Casimir bounds for spins 1/2 on a polyhedron of 10 triangles, 4 quadrilaterals and 2 pentagons

All 14 sites have spin s = 1/2. H = Σ J Sᵢ·Sⱼ over 28 bonds:
J = 1 on the path 1–2–…–14, 1–7, 1–13, 2–9, 2–12, 3–5, 3–7, 4–6, 5–7, 6–9, 7–13, 8–13, 10–13, 10–14, 11–14, 12–14
Bound E₀, the lowest of its 16,384 energies, by splitting H into solvable pieces.

Bounds are rounded outwards (lower ones down, upper ones up). Gaps, the slack and its shares come from the printed numbers.

If H is a sum of pieces, E₀ is at least the sum of their lowest eigenvalues. S(A) sums the spins on the sites A, so S(A)² = Σ s(s+1) + 2Σ Sᵢ·Sⱼ. Two such spins of sizes a and b, coupled to c (written a ⊗ b → c), have S(A)·S(B) = [c(c+1) − a(a+1) − b(b+1)]/2. Images are under the 4 symmetries generated by (1 8)(2 9)(3 6)(10 12) and (1 8)(2 9)(3 10)(4 11)(5 14)(6 12)(7 13).

Minimizing each bond, E₀ ≥ −28×(1/2)×(1/2 + 1) = −21. That would need S₇·S(1,3,5,6,8,13) = −6×0.75 = −4.5, below its minimum −2.

A star is a site with some of its neighbours. A linear program shares the couplings among stars:
  0.5 S₇·S(1,3,5,6,8,13) ≥ −0.5×(1/2)×(3 + 1) = −1; likewise S₁₃·S(1,7,8,10,12,14)
  0.5 S₂·S(1,3,9,12) ≥ −0.5×(1/2)×(2 + 1) = −0.75; likewise S₉·S(2,6,8,10)
  0.5 S₃·S(2,4,5,7) ≥ −0.5×(1/2)×(2 + 1) = −0.75; likewise S₆·S(4,5,7,9), S₁₀·S(9,11,13,14) and S₁₂·S(2,11,13,14)
  0.5 S₅·S(3,4,6,7) ≥ −0.5×(1/2)×(2 + 1) = −0.75; likewise S₁₄·S(10,11,12,13)
  0.5 S₁·S(2,7,13) ≥ −0.5×(1/2)×(3/2 + 1) = −0.625; likewise S₈·S(7,9,13)
  0.5 S₄·S(3,5,6) ≥ −0.5×(1/2)×(3/2 + 1) = −0.625; likewise S₁₁·S(10,12,14)
Pairs in several pieces get their full J: 2×0.5 = 1 on 1–2, 1–7, 2–3, 2–9, 3–4, 3–5, 3–7, 4–5, 5–7, 7–13 (and pairs equivalent by symmetry). So E₀ ≥ −2×1 − 2×0.75 − 4×0.75 − 2×0.75 − 2×0.625 − 2×0.625 = −10.5. No weights do better: ⟨Sᵢ·Sⱼ⟩ = −0.75 on 1–2; −0.25 on 1–7, 2–3, 2–9, 5–7, 7–13; −0.375 on 3–4, 3–5; −0.5 on 3–7, 4–5 (and images) obeys all such inequalities at this energy. But it makes S(3,4,5)² = 2.25 + 2×(−2×0.375 − 0.5) = −0.25, below its minimum 0.75.

Adding triangles:
  0.5 S₂·S(1,3,9,12) ≥ −0.5×(1/2)×(2 + 1) = −0.75; likewise S₉·S(2,6,8,10)
  0.5 S₁·S(2,7,13) ≥ −0.5×(1/2)×(3/2 + 1) = −0.625; likewise S₈·S(7,9,13)
  0.5 S₃·S(2,4,7) ≥ −0.5×(1/2)×(3/2 + 1) = −0.625; likewise S₆·S(4,7,9), S₁₀·S(9,11,13) and S₁₂·S(2,11,13)
  0.25 S(1,7,13)² ≥ 0.25×(1/2)×(3/2) = 0.1875; likewise S(7,8,13)²
  0.25 S(3,4,5)² ≥ 0.25×(1/2)×(3/2) = 0.1875; likewise S(4,5,6)², S(10,11,14)² and S(11,12,14)²
  0.25 S(3,5,7)² ≥ 0.25×(1/2)×(3/2) = 0.1875; likewise S(5,6,7)², S(10,13,14)² and S(12,13,14)²
Pairs in several pieces get their full J: 2×0.5 = 1 on 1–2, 1–7, 2–3, 2–9, 3–4, 3–5, 3–7, 4–5, 5–7, 7–13 (and pairs equivalent by symmetry). Subtract the squares' s(s+1) terms, 7.5×0.75 = 5.625. So E₀ ≥ −2×0.75 − 2×0.625 − 4×0.625 + 2×0.1875 + 4×0.1875 + 4×0.1875 − 5.625 = −9. Bicliques such as S(3,6)·S(4,5,7) gain nothing.

Any state's mean energy bounds E₀ from above. A collinear state with 2, 4, 7, 9, 11, 13 down frustrates 2–9, 3–5, 5–6, 7–13, 10–14, 12–14 and gives −22×0.25 + 6×0.25 = −4. In a coupled state Sᵢ acts as gᵢS(A) (projection theorem), with g = 1 at first. Joining A to B adds the energy K times the product S(A)·S(B), where K = Σ J gᵢgⱼ over the bonds between them:
  Align S(1,3) to 1: g = 1/2.
  Align S(4,7) to 1: g = 1/2.
  Align S(9,13) to 1: g = 1/2.
  Align S(10,12) to 1: g = 1/2.
  Align S(11,14) to 1: g = 1/2, inner bonds 1×0.25 = 0.25.
  S(1,3) with S₂, 1 ⊗ 1/2 → 1/2: product (0.75 − 2 − 0.75)/2 = −1, K = 2×1×(1/2) = 1, energy −1; g scales by (2 − 1)/0.75 = 4/3 and −1/3.
  S(4,7) with S₅, 1 ⊗ 1/2 → 1/2: product (0.75 − 2 − 0.75)/2 = −1, K = 2×1×(1/2) = 1, energy −1; g scales by (2 − 1)/0.75 = 4/3 and −1/3.
  S(1,2,3) with S₆, 1/2 ⊗ 1/2 → 1: product (2 − 0.75 − 0.75)/2 = 0.25, K = 0, energy 0; g scales by 1/2 and 1/2.
  S(1,2,3,6) with S(4,5,7), 1 ⊗ 1/2 → 1/2: product (0.75 − 2 − 0.75)/2 = −1, K = 3×1×(1/3)×(2/3) + 1×(−1/3)×(1/3) + 2×1×(1/2)×(2/3) + 1×(−1/3)×(1/2) = 19/18, energy −19/18; g scales by (2 − 1)/0.75 = 4/3 and −1/3.
  S₈ with S(9,13), 1/2 ⊗ 1 → 1/2: product (0.75 − 0.75 − 2)/2 = −1, K = 2×1×(1/2) = 1, energy −1; g scales by (0.75 − 1)/0.75 = −1/3 and 4/3.
  S(8,9,13) with S(11,14), 1/2 ⊗ 1 → 3/2: product (3.75 − 0.75 − 2)/2 = 0.5, K = 1×(1/2)×(2/3) = 1/3, energy 1/6; g scales by (0.75 + 0.5)/3.75 = 1/3 and 2/3.
  S(1…7) with S(10,12), 1/2 ⊗ 1 → 3/2: product (3.75 − 0.75 − 2)/2 = 0.5, K = 1×(−2/9)×(1/2) = −1/9, energy −1/18; g scales by (0.75 + 0.5)/3.75 = 1/3 and 2/3.
  S(1…7,10,12) with S(8,9,11,13,14), 3/2 ⊗ 3/2 → 0: product (0 − 3.75 − 3.75)/2 = −3.75, K = 1×(4/27)×(2/9) + 2×1×(−2/27)×(2/9) + 1×(2/9)×(2/9) + 1×(−1/9)×(−2/27) + 3×1×(2/9)×(1/3) + 4×1×(1/3)×(1/3) = 176/243, energy −220/81.
So E₀ ≤ 0.25 − 3×1 − 19/18 + 1/6 − 1/18 − 220/81 = −2077/324, with S = 0.

method | certified E₀ | relative gap to −7.0118
28 bonds | ≥ −21.0000 | 199%
+ 218 stars | ≥ −10.5000 | 50%
+ 10 triangles | ≥ −9.0000 | 28%
+ 19 bicliques | ≥ −9.0000 | 28%
+ mixtures of S(A)², S(B)², S(A)·S(B) on pairs, ≤ 6 connected sites, stars or bicliques (0.3 s) | ≥ −8.0341 | 15%
SDP, ⟨O†O⟩ ≥ 0 for O linear in the spins (32 moments, <0.1 s) | ≥ −12.7336 | 82%
SDP, O quadratic (845 moments, 0.8 s) | ≥ −7.3079 | 4.2%
collinear | ≤ −4.0000 | 43%
coupled | ≤ −6.4104 | 8.6%
diagonalization (blocks ≤ 1001, 0.7 s) | −7.0119 to −7.0118 | 0

Uncertified ⟨Sᵢ·Sⱼ⟩, averaged over images, in the ground state (coupled state in brackets): −0.407 (−0.500) on 1–2, −0.331 (−0.219) on 1–7, −0.373 (−0.255) on 2–3, 0.049 (0.062) on 2–9, −0.341 (−0.347) on 3–4, −0.139 (−0.139) on 3–5, −0.280 (−0.278) on 3–7, −0.160 (−0.125) on 4–5, −0.095 (−0.167) on 5–7, 0.117 (0.062) on 7–13. The last split's slack, −7.0118 + 9 = 1.9882, divides among its pieces by how far their means in that state (from unrounded correlations) exceed their minima:
piece | mean | minimum | share with images
0.5 S₃·S(2,4,7) | −0.497 | −0.625 | 26%
0.25 S(3,5,7)² | 0.306 | 0.1875 | 24%
0.5 S₂·S(1,3,9,12) | −0.552 | −0.75 | 20%
0.25 S(3,4,5)² | 0.243 | 0.1875 | 11%
0.25 S(1,7,13)² | 0.29 | 0.1875 | 10%
0.5 S₁·S(2,7,13) | −0.535 | −0.625 | 9%

Diagonalization finds S = 0 for the ground state. It puts other total spins, led by 1, above −6.9070, so at least 0.1048 higher.